Half molecule, half atom: a lower bound for masses 1, 0.8 and 2 and charges −1, −1 and 2

In the 3D continuum (ħ = 1), three particles with masses 1, 0.8 and 2 and charges −1, −1 and 2 have
H = p₁²/2 + 5p₂²/8 + p₃²/4 + 1/r₁₂ − 2/r₁₃ − 2/r₂₃.
E is the bottom of the spectrum at zero total momentum.

Final and intermediate bounds are rounded outwards (lower ones down, upper ones up), with their coefficients and those of P rounded in the safe direction. Gaps come from the printed bounds.

1. The split. H is the sum of a molecule with 1 and 2 fixed and an atom with 3 fixed, so E is at least the sum of their lowest energies:
H′ = p₃²/4 + 0.68(1/r₁₂ − 1/r₁₃ − 1/r₂₃),
H″ = p₁²/2 + 5p₂²/8 + 0.32/r₁₂ − 1.32/r₁₃ − 1.32/r₂₃.
By scaling, H′ is at least 2·0.68² times the least value of ε + 1/R, where ε is the lowest level of h = −∇²/2 − 1/r₁ − 1/r₂ with centres R apart.

2. The molecule at a few distances. Put ξ = (r₁ + r₂)/R, η = (r₂ − r₁)/R, x = η² and ψ = (ξ + c)^σ·e^(−pξ)P(x), with σ = 2R/(2p) − 1. Then hψ/ψ + 2p²/R² = (GP/P − f)/(2r₁r₂), where y = 1/(ξ + c),
f = σ[2pc + σ + 1 − 2(p(c² − 1) + cσ)y + (σ − 1)(c² − 1)y²] and GP = (1 − x)(p²P − 2P′ − 4xP″) + 4xP′.
By Barta's inequality, P > 0 and GP ≥ P·max f prove that h is at least −2p²/R². P comes from the power series, and a polynomial is nonnegative on [0, 1] if its coefficients' running sums are.
R = 1.1, p = 0.928: σ = 2.2/1.856 − 1 ≈ 0.18534, and c = 0.92 gives f ≤ 0.5362 − 0.0103y + 0.0232y² ≤ 0.5372 for 0 < y ≤ 1/1.92. P = 1 + 0.16x has GP − 0.5372P = 0.003984 + 0.15065344x − 0.13778944x² ≥ 0. So R²ε ≥ −1.722368.
R = 2.1, p = 1.55: σ = 4.2/3.1 − 1 ≈ 0.35484, and c = 0.9 gives f ≤ 1.471 − 0.017y + 0.044y² ≤ 1.475 for 0 < y ≤ 1/1.9. P = 1 + 0.46x + 0.06x² has GP − 1.475P = 0.0075 + 0.06415x + 0.1505x² − 0.14415x³ ≥ 0. So R²ε ≥ −4.805.
R = 4.7, p = 2.88: σ = 9.4/5.76 − 1 ≈ 0.63194, and c = 0.9 gives f ≤ 4.308 − 0.027y + 0.045y² ≤ 4.308 for 0 < y ≤ 1/1.9. P = 1 + 1.99x + 0.96x² + 0.21x³ has GP − 4.308P = 0.0064 + 0.058536x + 0.221088x² + 1.69452x³ − 1.741824x⁴ ≥ 0. So R²ε ≥ −16.5888.
R = 8.1, p = 4.57: σ = 16.2/9.14 − 1 ≈ 0.77243, and c = 0.9 gives f ≤ 7.724 + 0.268y + 0.034y² ≤ 7.875 for 0 < y ≤ 1/1.9. P = 1 + 6.5x + 8.55x² + 4.88x³ + 1.6x⁴ has GP − 7.875P = 0.0099 + 0.07945x + 0.082795x² + 0.282417x³ + 34.097528x⁴ − 33.41584x⁵ ≥ 0. So R²ε ≥ −41.7698.

3. Between them. R²ε is concave, since in units of R the operator R²h is linear in R. So it lies above its chords, and for U = ε + 1/R:
R ≤ 0.73: the united atom gives R²ε ≥ −2R², and U ≥ −0.631.
0.73 to 1.1: R²ε ≥ 0.229 − 1.775R, so U ≥ 0.229/R² − 0.775/R ≥ −0.632, with the minimum at R = 0.73.
1.1 to 2.1: R²ε ≥ 1.668 − 3.083R, so U ≥ 1.668/R² − 2.083/R ≥ −0.651, with the minimum at R ≈ 1.60.
2.1 to 4.7: R²ε ≥ 4.714 − 4.533R, so U ≥ 4.714/R² − 3.533/R ≥ −0.662, with the minimum at R ≈ 2.67.
4.7 to 8.1: R²ε ≥ 18.224 − 7.407R, so U ≥ 18.224/R² − 6.407/R ≥ −0.564, with the minimum at R ≈ 5.69.
R ≥ 8.1: ε rises with R (Lieb and Simon), so U ≥ −41.7698/8.1² ≥ −0.637.
So H′ ≥ −2·0.68²·0.662 ≥ −0.613.

4. The atom. Without 0.32/r₁₂ the ground state is exp(−1.32r₁₃ − 1.056r₂₃), at −0.8712 − 0.69696 = −1.56816, and the next level is 0.52272 higher. The bare ground state has ⟨r₁₂⟩ = 3/2.64 + 3/2.112 − (3·1.32² + 7·1.32·1.056 + 3·1.056²)/(2·2.376³) ≤ 1.874, so by Cauchy–Schwarz 0.32/r₁₂ is at least 0.32/1.874 times its projector. That lifts this one state and leaves the next level where it is.
H″ ≥ −1.56816 + min(0.32/1.874, 0.52272) ≥ −1.398. Together, E ≥ −0.613 − 1.398 = −2.011.

5. Bazley's bound on the whole of H. With p₃² dropped, the bare state exp(−2r₁₃ − 1.6r₂₃) has ⟨r₁₂⟩ ≤ 1.237, and the same projection gives E ≥ −3.6 + min(1/1.237, 1.2) ≥ −2.792.

6. A trial state. Any state's mean energy bounds E from above. Put r₁₂ = x + y, r₁₃ = x + z, r₂₃ = y + z, with volume r₁₂r₁₃r₂₃ dx dy dz. For the weight exp(−αx − βy − γz), let Π = αβγ. In units of 1/Π³, the overlap (the integral of 1) is 2(α + β + γ)(αβ + αγ + βγ) − 4Π, and the integral of 1/r₁₂ is 2α²β² + (α + β + γ)Π. By parts, ψ = e^(−F) has ⟨p²⟩ = ⟨∇²F⟩/2. Take ψ = exp(−3r₁₃/2 − r₂₃).
ψ² has (α, β, γ) = (3, 2, 5), Π = 30 and overlap 2·10·31 − 4·30 = 500. 1/r₁₂ gives 2·6² + 300 = 372, 1/r₁₃ gives 2·15² + 300 = 750 and 1/r₂₃ gives 2·10² + 300 = 500.
Then p₁² gives (3/2)·750 = 1125, p₂² gives 500 and p₃² gives (3/2)·750 + 500 = 1625. The kinetic energy is (1/2)·1125 + (5/8)·500 + (1/4)·1625 = 5125/4 and the net attraction is −372 + 2·750 + 2·500 = 2128.
Multiplying the exponents by λ gives ⟨H⟩ ≤ 2.5625λ² − 4.256λ. At λ ≈ 0.8304, E ≤ −4.256²/(4·2.5625) ≤ −1.767.

Result: −2.011 ≤ E ≤ −1.767. Relative to the trial state's total binding, 1.767, the gaps are 13.8% (molecule plus atom) and 58.0% (Bazley). A large basis gives −1.801 (uncertified), 0.21 above the lower bound and 0.034 below the upper.

Second case. Three particles with masses 1, 0.8 and 2 and charges −1, −1 and 4 have
H = p₁²/2 + 5p₂²/8 + p₃²/4 + 1/r₁₂ − 4/r₁₃ − 4/r₂₃.

1. The split.
H′ = p₃²/4 + 1.2(0.8/r₁₂ − 1/r₁₃ − 1/r₂₃),
H″ = p₁²/2 + 5p₂²/8 + 1/(25r₁₂) − 2.8/r₁₃ − 2.8/r₂₃.
By scaling, H′ is at least 2·1.2² times the least value of ε + 0.8/R, where ε is the lowest level of h = −∇²/2 − 1/r₁ − 1/r₂ with centres R apart.

2. The molecule at a few distances.
R = 0.82, p = 0.723: σ = 1.64/1.446 − 1 ≈ 0.13416, and c = 0.93 gives f ≤ 0.3326 − 0.0072y + 0.0157y² ≤ 0.3331 for 0 < y ≤ 1/1.93. P = 1 + 0.094x has GP − 0.3331P = 0.001629 + 0.059096126x − 0.049136526x² ≥ 0. So R²ε ≥ −1.045458.
R = 1.4, p = 1.14: σ = 2.8/2.28 − 1 ≈ 0.22807, and c = 0.9 gives f ≤ 0.749 + 0.006y + 0.034y² ≤ 0.762 for 0 < y ≤ 1/1.9. P = 1 + 0.26x has GP − 0.762P = 0.0176 + 0.400176x − 0.337896x² ≥ 0. So R²ε ≥ −2.5992.
R = 1.9, p = 1.43: σ = 3.8/2.86 − 1 ≈ 0.32867, and c = 0.9 gives f ≤ 1.283 − 0.015y + 0.042y² ≤ 1.287 for 0 < y ≤ 1/1.9. P = 1 + 0.378x + 0.042x² has GP − 1.287P = 0.0019 + 0.0055862x + 0.0988596x² − 0.0858858x³ ≥ 0. So R²ε ≥ −4.0898.
R = 3.1, p = 2.09: σ = 6.2/4.18 − 1 ≈ 0.48325, and c = 0.9 gives f ≤ 2.535 − 0.036y + 0.048y² ≤ 2.535 for 0 < y ≤ 1/1.9. P = 1 + 0.91x + 0.23x² has GP − 2.535P = 0.0131 + 0.000021x + 1.046642x² − 1.004663x³ ≥ 0. So R²ε ≥ −8.7362.
R = 5.2, p = 3.13: σ = 10.4/6.26 − 1 ≈ 0.66134, and c = 0.9 gives f ≤ 4.825 + 0.043y² ≤ 4.837 for 0 < y ≤ 1/1.9. P = 1 + 2.47x + 1.44x² + 0.39x³ has GP − 4.837P = 0.0199 − 0.005947x + 0.043913x² + 4.206825x³ − 3.820791x⁴ ≥ 0. So R²ε ≥ −19.5938.

3. Between them. R²ε is concave, since in units of R the operator R²h is linear in R. So it lies above its chords, and for U = ε + 0.8/R:
R ≤ 0.64: the united atom gives R²ε ≥ −2R², and U ≥ −0.75.
0.64 to 0.82: R²ε ≥ −0.015 − 1.257R, so U ≥ −0.015/R² − 0.457/R ≥ −0.751, with the minimum at R = 0.64.
0.82 to 1.4: R²ε ≥ 1.151 − 2.679R, so U ≥ 1.151/R² − 1.879/R ≥ −0.767, with the minimum at R ≈ 1.23.
1.4 to 1.9: R²ε ≥ 1.575 − 2.982R, so U ≥ 1.575/R² − 2.182/R ≥ −0.756, with the minimum at R ≈ 1.44.
1.9 to 3.1: R²ε ≥ 3.267 − 3.872R, so U ≥ 3.267/R² − 3.072/R ≥ −0.723, with the minimum at R ≈ 2.13.
3.1 to 5.2: R²ε ≥ 7.293 − 5.171R, so U ≥ 7.293/R² − 4.371/R ≥ −0.655, with the minimum at R ≈ 3.34.
R ≥ 5.2: ε rises with R (Lieb and Simon), so U ≥ −19.5938/5.2² ≥ −0.725.
So H′ ≥ −2·1.2²·0.767 ≥ −2.21.

4. The atom. Without 1/(25r₁₂) the ground state is exp(−2.8r₁₃ − 2.24r₂₃), at −3.92 − 3.136 = −7.056, and the next level is 2.352 higher. The bare ground state has ⟨r₁₂⟩ = 3/5.6 + 3/4.48 − (3·2.8² + 7·2.8·2.24 + 3·2.24²)/(2·5.04³) ≤ 0.8833, so by Cauchy–Schwarz 1/(25r₁₂) is at least 0.04/0.8833 times its projector.
H″ ≥ −7.056 + min(0.04/0.8833, 2.352) ≥ −7.02. Together, E ≥ −2.21 − 7.02 = −9.23.

5. Bazley's bound on the whole of H. With p₃² dropped, the bare state exp(−4r₁₃ − 3.2r₂₃) has ⟨r₁₂⟩ ≤ 0.6183, and the same projection gives E ≥ −14.4 + min(1/0.6183, 4.8) ≥ −12.79.

6. A trial state. Take ψ = exp(−r₁₂/2 − 4r₁₃ − 3r₂₃).
ψ² has (α, β, γ) = (9, 7, 14), Π = 882 and overlap 2·30·287 − 4·882 = 13692. 1/r₁₂ gives 2·63² + 26460 = 34398, 1/r₁₃ gives 2·126² + 26460 = 58212 and 1/r₂₃ gives 2·98² + 26460 = 45668.
Then p₁² gives (1/2)·34398 + 4·58212 = 250047, p₂² gives (1/2)·34398 + 3·45668 = 154203 and p₃² gives 4·58212 + 3·45668 = 369852. The kinetic energy is (1/2)·250047 + (5/8)·154203 + (1/4)·369852 = 2510907/8 and the net attraction is −34398 + 4·58212 + 4·45668 = 381122.
Multiplying the exponents by λ gives ⟨H⟩ ≤ 22.93λ² − 27.83λ. At λ ≈ 0.6068, E ≤ −27.83²/(4·22.93) ≤ −8.44.

Result: −9.23 ≤ E ≤ −8.44. Relative to the trial state's total binding, 8.44, the gaps are 9.4% (molecule plus atom) and 51.5% (Bazley). A large basis gives −8.53 (uncertified).